A Landau-level droplet of eight bosons at L = 11 with contact repulsion: bounds from smaller clusters

Eight bosons in the plane are restricted to one Landau level, with orbitals of angular momentum 0, 1, 2, … and total angular momentum L = 11, which leaves 52 states. A pair of relative angular momentum m (even) has the energy V_m = 1 at m = 0 and 0 beyond. Bound the least interaction energy E.

After allowing for any numerical error, bounds are rounded outwards (lower ones down, upper ones up), the certificate's constant down, and the first term of each S(x) up. Gaps come from the printed numbers.

The energy is Σ V_m n_m, where n_m ≥ 0 is the mean number of pairs with that m, so conditions on the n_m bound it from below. The m of the 28 pairs sum to 8/2 times the part of L that isn't in the centre of mass, so Σ m n_m ≤ 8·11/2 = 44, a mean m ≤ 11/7. The optimum, on the convex hull of V_m, is n₀ = 6 and n₂ = 22, with V₀ = 1 and V₂ = 0, so E ≥ 6·1 + 22·0 → 6.00.

The guiding-centre structure factor at wave number √x is a mean square. Averaged over directions, that says S(x) = 4 exp(x/2) + Σ n_m L_m(x) ≥ 0, with Laguerre's L_m. With the first term rounded up, that optimum has S(1.5) ≈ 8.47 + 6·1.000 + 22·(−0.875) ≈ −4.8. Imposing it at 19 points up to x = 5 gives 7.89, at n₀ ≈ 7.89, n₂ ≈ 19.16 and n₆ ≈ 0.946 (rounded afterwards). The rounded certificate is V_m ≥ 0.604 − 0.129 m + 0.396 L_m(1.5) for m = 0, 2, …, 10, so E ≥ 28·0.604 − 0.129·44 − 0.396·8.47 ≥ 7.88. The unrounded certificate, which isn't printed, proves the stronger 7.89.

Clusters give another bound. Let e_k(M) be the least energy of k particles with angular momentum M. Any k of the eight have the same energy per pair as the whole, and a mean internal M ≤ 11(k − 1)/7, so the lower convex hull of e_k over all M ≤ 11 bounds that energy. Only M near the mean are listed, but the hull also takes in the others, bounded by diagonalization or by the hull for k − 1.
k = 3, mean M ≤ 22/7: for M = 0 to 8, e₃ ≥ 3, 3, 1.5, 0.75, 0.75, 0.75, 0, 0, 0. The one internal state at M = 3 has (3 V₀ + 9 V₂)/4. The hull rests on M = 3 and 6, so E ≥ (28/3)·[(20/21)·0.75 + (1/21)·0] ≥ 6.66.
k = 4, mean M ≤ 33/7: for M = 0 to 9, e₄ ≥ 6, 5.9999, 4, 3, 2, 1.9999, 1.3818, 1.3749, 0.6635, 0.6635. The hull rests on M = 4 and 8, so E ≥ (28/6)·[(23/28)·2 + (5/28)·0.6635] ≥ 8.21.
k = 5, mean M ≤ 44/7: for M = 2 to 11, e₅ ≥ 7.5, 6.25, 5, 3.75, 3.7499, 3.547, 2.3764, 2.2579, 1.8005, 1.8005. The hull rests on M = 5 and 8, so E ≥ (28/10)·[(4/7)·3.75 + (3/7)·2.3764] ≥ 8.85.
k = 6, mean M ≤ 55/7: for M = 3 to 11, e₆ ≥ 10.5, 9, 7.5, 6, 5.9999, 5.2123, 4.5863, 3.87, 3.8344. The hull rests on M = 6 and 10, so E ≥ (28/15)·[(15/28)·6 + (13/28)·3.87] ≥ 9.35.
k = 7, mean M ≤ 66/7: for M = 5 to 11, e₇ ≥ 12.25, 10.5, 8.75, 8.7499, 8.1539, 6.9697, 6.4215. The hull rests on M = 7 and 10, so E ≥ (28/21)·[(4/21)·8.75 + (17/21)·6.9697] ≥ 9.74.

From above, the best single configuration, in the orbitals 1⁷ 4¹ (exponents are occupations), has n₀, n₂, …, n₁₀ ≈ 12.69, 11.38, 3.94, 0, 0, 0 and, from all its unrounded n_m, E ≤ 12.69. Diagonalization gives 10.10, 14.66, 2.40, 0.82, 0.02, 2×10⁻⁵ and E ≤ 10.10.
bound | largest matrix | E ≥ | gap/10.10 | time
pairs | 1 | 6.00 | 41% | –
pairs and S(x) | 1 | 7.89 | 22% | 2 ms
k = 3 | 10 | 6.66 | 34% | 10 ms
k = 4 | 18 | 8.21 | 19% | 10 ms
k = 5 | 37 | 8.85 | 12% | 20 ms
k = 6 | 44 | 9.35 | 7.4% | 20 ms
k = 7 | 49 | 9.74 | 3.6% | 10 ms

For L = 8 to 13, the best of these methods, rerun at each L, put E in [12.00, 12.01], [11.38, 12.01], [10.42, 11.24], [9.74, 10.10], [9.04, 9.23], [8.35, 8.86]. So it falls strictly on reaching L = 10, 11, 12 and 13, where the lowest state can't be a centre-of-mass excitation. L = 9 is at least 0.06 above the chord from 8 to 12, so no trap term ωL makes it the ground state.